Pairing of 20 active neutrons in the orbits above ⁹⁰Zr: quasi-spin bounds

Above a frozen core, the model keeps five levels (d5/2, s1/2, d3/2, g7/2, h11/2) at ε = 0, 1.2, 2, 2.2, 2.9 MeV, with room for 3, 1, 2, 4, 6 time-reversed pairs. Of the 20 neutrons, one in d5/2 and one in h11/2 stay unpaired (seniority 2), and their fixed energy 2.9 is left out. With p_j pairs in level j, and S₊ = Σ S_j₊ creating a pair in any state,
H = 2.4 p₂ + 4 p₃ + 4.4 p₄ + 5.8 p₅ − G S₊S₋, G = 0.5 MeV.
Bound the lowest energy E in this sector.

Bounds are rounded outwards (lower ones down, upper ones up), and the terms that go into them to the safe side. Gaps come from the printed numbers, unless stated otherwise.

Blocking leaves Ω = 2, 1, 2, 4, 5 places for 9 pairs. The levels are quasi-spins 1, 1/2, 1, 2, 5/2, with S_j₊S_j₋ = p_j(Ω_j − p_j + 1). The Fermi sea p = (2, 1, 2, 4, 0) gives E ≤ 28 − 0.5·(2·1 + 1·1 + 2·1 + 4·1) = 23.5. The total quasi-spin is ≤ 7, so its Casimir gives S₊S₋ ≤ 9·6 = 54 and E ≥ 28 − 0.5·54 = 1. The state φ that attains 54 fills each level to 9/14, and has energy (9/14)·57 − 27 ≤ 9.65.

Cauchy–Schwarz. Here the hole ordering S₊S₋ = S₋S₊ + 4 does better. With weights w = 0.12, 0.09, 0.18, 0.26, 0.35 of sum 1, S₋S₊ ≤ Σ S_j₋S_j₊/w_j, so H ≥ Σ f_j(p_j) − 2 with convex f_j:
f₁ = −(0.5/0.12)(p + 1)(2 − p), increments 0, 8.33
f₂ = 2.4 p − (0.5/0.09)(p + 1)(1 − p), increments 7.96
f₃ = 4 p − (0.5/0.18)(p + 1)(2 − p), increments 4.00, 9.56
f₄ = 4.4 p − (0.5/0.26)(p + 1)(4 − p), increments 0.55, 4.40, 8.25, 12.09
f₅ = 5.8 p − (0.5/0.35)(p + 1)(5 − p), increments 1.51, 4.37, 7.23, 10.09, 12.94
The 9 smallest increments end at 8.25 (next: 8.33) and give p = (1, 1, 1, 3, 3), so E ≥ −8.334 + 2.4 − 1.556 + 5.507 + 5.971 − 2 ≥ 1.98.

Pair vibrations (RPA). Close the lowest four levels, with nine pairs and energy 28. Let b = S_j₋/√Ω_j above and S_j₊/√Ω_j below. Then b†b is at most the number of excitations and [b, b†] ≤ 1, so Bogoliubov's sum of squares for true bosons, if stable, still bounds H from below. Give the bosons the coupling 0.064, and bound the other 0.436 of G by the Casimir. The modes solve
2/z + 1/(z − 2.4) + 2/(z − 4) + 4/(z − 4.4) + 5/(5.8 − z) = 1/0.064.
At z = 5.016 the left side is at most 0.399 + 0.383 + 1.969 + 6.494 + 6.378 < 1/0.064, so this chemical potential is stable, and the roots below that are ≤ 0.121, 2.46, 4.083 and 5.016. Their shifts from the closed levels give the zero-point energy, so E ≥ 28 − (0.121 − 0) − (2.46 − 2.4) − (4.083 − 4) − (5.016 − 4.4) − 0.436·54 ≥ 3.57.

Two-level pieces. Write H as a sum of four pieces, each with one step of the spectrum and a share of G, so that E is at least the sum of their minima. With q pairs above level k, a piece is tridiagonal in q, for two quasi-spins that Perron–Frobenius makes maximal.
k | piece | quasi-spins | q | lowest ≥
1 | 2.4 q − 0.14 S₊S₋ | 1, 6 | 7 to 9 | 10.114
2 | 1.6 q − 0.135 S₊S₋ | 3/2, 11/2 | 6 to 9 | 3.389
3 | 0.4 q − 0.045 S₊S₋ | 5/2, 9/2 | 4 to 9 | −0.302
4 | 1.4 q − 0.18 S₊S₋ | 9/2, 5/2 | 0 to 5 | −5.866
Piece 1 has diagonal (10.64, 13.32, 16.56) and off-diagonal −0.14·(√80, √72). Shifted by −10.114, its pivots are 0.526, 0.225, 0.17 > 0.
Piece 2 has diagonal (4.335, 5.935, 8.075, 10.755) and off-diagonal −0.135·(√105, √128, 9). Shifted by −3.389, its pivots are 0.946, 0.523, 0.227, 0.86 > 0.
Piece 3 has diagonal (0.295, 0.515, 0.915, 1.495, 2.255, 3.195) and off-diagonal −0.045·(√125, √192, √189, √128, √45). Shifted by 0.302, its pivots are 0.597, 0.393, 0.228, 0.116, 0.326, 3.2 > 0.
Summing all four, E ≥ 7.33.

Barta. No off-diagonal element of H is positive, so E is at least the least local energy Hψ/ψ of any ψ > 0. With the amplitude Π x_j^p_j on each placement of the 9 pairs, Hψ/ψ = Σ 2ε_j p_j − G[9 + (Σ p_j/x_j)(Σ (Ω_j − p_j) x_j)]. For x = 1, 0.788, 0.639, 0.606, 0.485, the five lowest of the 62 fillings p and the highest are
(2, 0, 2, 0, 5): 37 − 0.5·(9 + 15.4392·3.212) ≥ 7.704
(2, 1, 1, 0, 5): 35.4 − 0.5·(9 + 15.1433·3.063) ≥ 7.708
(2, 0, 1, 1, 5): 37.4 − 0.5·(9 + 15.5244·3.245) ≥ 7.711
(2, 0, 0, 2, 5): 37.8 − 0.5·(9 + 15.6097·3.278) ≥ 7.715
(0, 0, 0, 4, 5): 46.6 − 0.5·(9 + 16.90994·4.066) ≥ 7.722
(0, 1, 2, 4, 2): 39.6 − 0.5·(9 + 15.1233·3.455) ≥ 8.974
So E ≥ 7.704.

The projected BCS state (S₁₊ + 0.76 S₂₊ + 0.61 S₃₊ + 0.57 S₄₊ + 0.46 S₅₊)⁹|blocked⟩/9! has a squared norm of about 0.228, the t⁹ coefficient of (1 + t)² (1 + 0.5776 t) (1 + 0.3721 t)² (1 + 0.3249 t)⁴ (1 + 0.2116 t)⁵. It has ⟨p⟩ ≈ 1.71, 0.766, 1.34, 2.55, 2.63 and, from unrounded values, Σ 2ε_j⟨p_j⟩ ≤ 33.70032 and ⟨S₊S₋⟩ ≥ 51.27378, so E ≤ 33.70032 − 0.5·51.27378 ≤ 8.0635. Barta's least and greatest local energies Hψ/ψ for a converged ψ > 0 (62 components, 10 ms) give 8.0622 ≤ E ≤ 8.0623, with ⟨p⟩ ≈ 1.71, 0.763, 1.34, 2.56, 2.64. That upper bound is a gain of 15.4377 MeV on the sea, of which this projected state misses 0.0078%.

The column G = 0.5 gives the gap from each lower bound above to 8.0623, as a share of that gain. The other two use their own gains, and retuned, unrounded bounds.
method | G = 0.125 | G = 0.5 | G = 2 | time
Casimir | 378% | 46% | 10% | <1 ms
Cauchy–Schwarz | 58% | 39% | 35% | 40 ms
bosons | 159% | 29% | 6.9% | 0.1 s
two-level pieces | 60% | 4.7% | 0.28% | 50 ms
Barta | 51% | 2.3% | 0.14% | 30 ms